A spin-1 Coulomb problem with Weyl spin–orbit coupling

In effective atomic units, H = ½p² + 0.6S·p − 1/r, with spin-1 matrices S. Enclose E, the lowest level with total angular momentum J = 2, in the 3D continuum.

Bounds are rounded outwards (lower ones down, upper ones up), and each ε up to which W ≥ 0 is proved is rounded down. Gaps and percentages come from the printed numbers.

Without the attraction, H₀ has the lowest band ½p² − √((0.6p_x)² + (0.6p_y)² + (0.6p_z)²). Its minimum is at |p| = 0.6, where the energy is E₀ = −0.6²/2 = −0.18.

Absorbing the coupling into a matrix gauge field costs at most (0.36 + 0.36)/2, so the diamagnetic inequality gives E ≥ −0.5 − 0.36 = −0.86. Giving 0.225p² to the attraction puts its lowest level in this sector, n = 2, at −0.125/0.45. Then the band of H₀ − 0.225p² starts at −0.6²/1.1 = −18/55. Together, E ≥ −0.6051. From above, the trial function r e^(−λr) with nℓ = 2p has ⟨H⟩ = 0.5λ² − 0.5λ, and λ = 0.5 gives E ≤ −0.125.

To prove E ≥ ε, show that H − ε has no negative eigenvalue. For a share t of the kinetic energy, write H − ε = [t(p² + λ²)/2 − 1/r] + W. The bracket is diagonal in the Sturmians, which are Coulomb functions with the common exponent λ and ⟨1/r⟩ = 1, here times i^ℓ. Its entries are tλn − 1, with n = radial nodes + ℓ + 1, so only the first few are negative. If W ≥ 0, then W ≥ WP(PWP)⁻¹PW for any projector P (Aronszajn), and with P on a few Sturmians that leaves a finite matrix. For one function φ, with w = ⟨s, Wφ⟩ on each Sturmian s, the determinant changes sign, so that one negative eigenvalue is lifted, if ⟨φ, Wφ⟩ + Σw²/(tλn − 1) < 0. Sturmians left out of a table have w = 0.

Take t = 0.4, λ = 1 and ε = −0.501. Then the band of H₀ − 0.2p² starts at −0.6²/1.2 = −0.3. That is at least ε + tλ²/2 = −0.301, so W ≥ 0. For the single Sturmian φ with nℓ = 2p,
  Wφ = [1.2/r + 0.001 + 0.6S·p]φ.
The table has each operator's element between s and φ at λ = 1. By scaling, w is their sum with the weights 0.001 and 0.6, plus 1.2 for s = φ.
s (nℓ) | overlap | S·p | w | tλn − 1 | w²/(tλn − 1)
2p | 2 | 0 | 1.202 | −0.2 | −7.224
3p | −1 | 0 | −0.001000 | 0.2 | 5.0e-6
3d | 0 | −√3 | −1.039 | 0.2 | 5.398
The last column and ⟨φ, Wφ⟩ = 1.202 add up to −0.62 < 0. That lifts the bracket's only negative entry, so E ≥ −0.501.

A mixture φ = Σ c·s does better, at t = 0.36, λ = 1 and ε = −0.468. Then the band of H₀ − 0.18p² starts at −0.6²/1.28 = −9/32. That covers ε + tλ²/2 = −0.288. With ⟨X⟩ for ⟨s, Xφ⟩ at λ = 1,
  w = ⟨s, Wφ⟩ = 0.64·n·c − 0.032⟨1⟩ + 0.6⟨S·p⟩.
s (nℓ) | c | ⟨1⟩ | ⟨S·p⟩ | w | tλn − 1 | w²/(tλn − 1)
2p | 15 | 30.000 | −12.124 | 10.966 | −0.28 | −429.48
3p | 0 | −15.000 | 0 | 0.48000 | 0.08 | 2.8800
3d | 7 | 21.0000 | −25.9808 | −2.8205 | 0.08 | 99.440
4p | 0 | 0 | 3.8341 | 2.3005 | 0.44 | 12.028
4d | 0 | −8.5732 | 0 | 0.27434 | 0.44 | 0.171
4f | 0 | 0 | −14.3457 | −8.6074 | 0.44 | 168.38
Here Σ cw = 144.7 and the last column sums to −146.6. Their total is negative, so E ≥ −0.468.

Now P takes all Sturmians with n ≤ N. The upper bound is Rayleigh–Ritz's in the same shells, with its own λ, and both are checked in interval arithmetic.
N | functions | λ | t | lower | upper | gap/binding | seconds, given λ
2 | 1 | 1 | 0.4 | −0.501 | −0.12 | 1.4 | 0.008
3 | 3 | 0.95 | 0.381 | −0.465 | −0.360 | 0.39 | 0.009
4 | 6 | 0.95 | 0.366 | −0.4501 | −0.4409 | 0.034 | 0.009
6 | 12 | 0.95 | 0.363 | −0.44705 | −0.44671 | 0.0013 | 0.009
8 | 18 | 0.95 | 0.363 | −0.4469413 | −0.4469307 | 4.0e-5 | 0.01
11 | 27 | 0.95 | 0.36 | −0.446937995 | −0.446937942 | 2.0e-7 | 0.008
The binding energy obeys 0.266937942 ≤ E₀ − E ≤ 0.266937995, and relative gaps use its lower end. The earlier lower bounds fall short of the best upper one by 155% (diamagnetic inequality), 59% (shared kinetic energy), 20% (one-function projection) and 7.9% (mixture).

Perturbation theory from −1/8 adds −0.54 (ℓ = 2) at second order. Its total, −0.665, is below the best lower bound by 82% of the binding energy.

At N = 8 and λ = 0.95, a small t leaves more Sturmians with tλn < 1, and a large t makes W ≥ 0 fail sooner:
t | 1/(tλ) | W ≥ 0 is proved up to ε = | lower
0.04 | 26.3 | −0.2056 | none found
0.09 | 11.7 | −0.2385 | none found
0.2 | 5.26 | −0.3153 | −0.446974
0.363 | 2.90 | −0.4464 | −0.4469413
0.68 | 1.55 | −0.8694 | −0.870

The best Ritz function's moments (uncertified), with the first trial's in brackets, are ⟨1/r⟩ ≈ 0.364 (0.250), ⟨r⟩ ≈ 3.28 (5.00) and ⟨S·p⟩ ≈ −0.883 (0). The weights of ℓ = 1, 2 and 3 are 0.4217, 0.4543 and 0.1240.

Varying a factor on the coupling:
factor | E₀ | binding at least | at most
0.3 | −0.0162 | 0.15095 | 0.15096
0.7 | −0.0882 | 0.21585 | 0.21586
1 | −0.18 | 0.26693 | 0.26694
1.4 | −0.3528 | 0.33405 | 0.33406

The sector's lowest level of H + gS·p is concave in g, and its slope is the mean ⟨S·p⟩. So the chords between lower bounds at ±g and E ≤ −0.446937942 enclose that mean.
g | lower at g | lower at −g | mean ≥ | ≤
0.2 | −0.642989180 | −0.290193533 | −0.99 | −0.78
0.02 | −0.464790497 | −0.429477235 | −0.893 | −0.873
0.002 | −0.448705631 | −0.445174276 | −0.8839 | −0.8818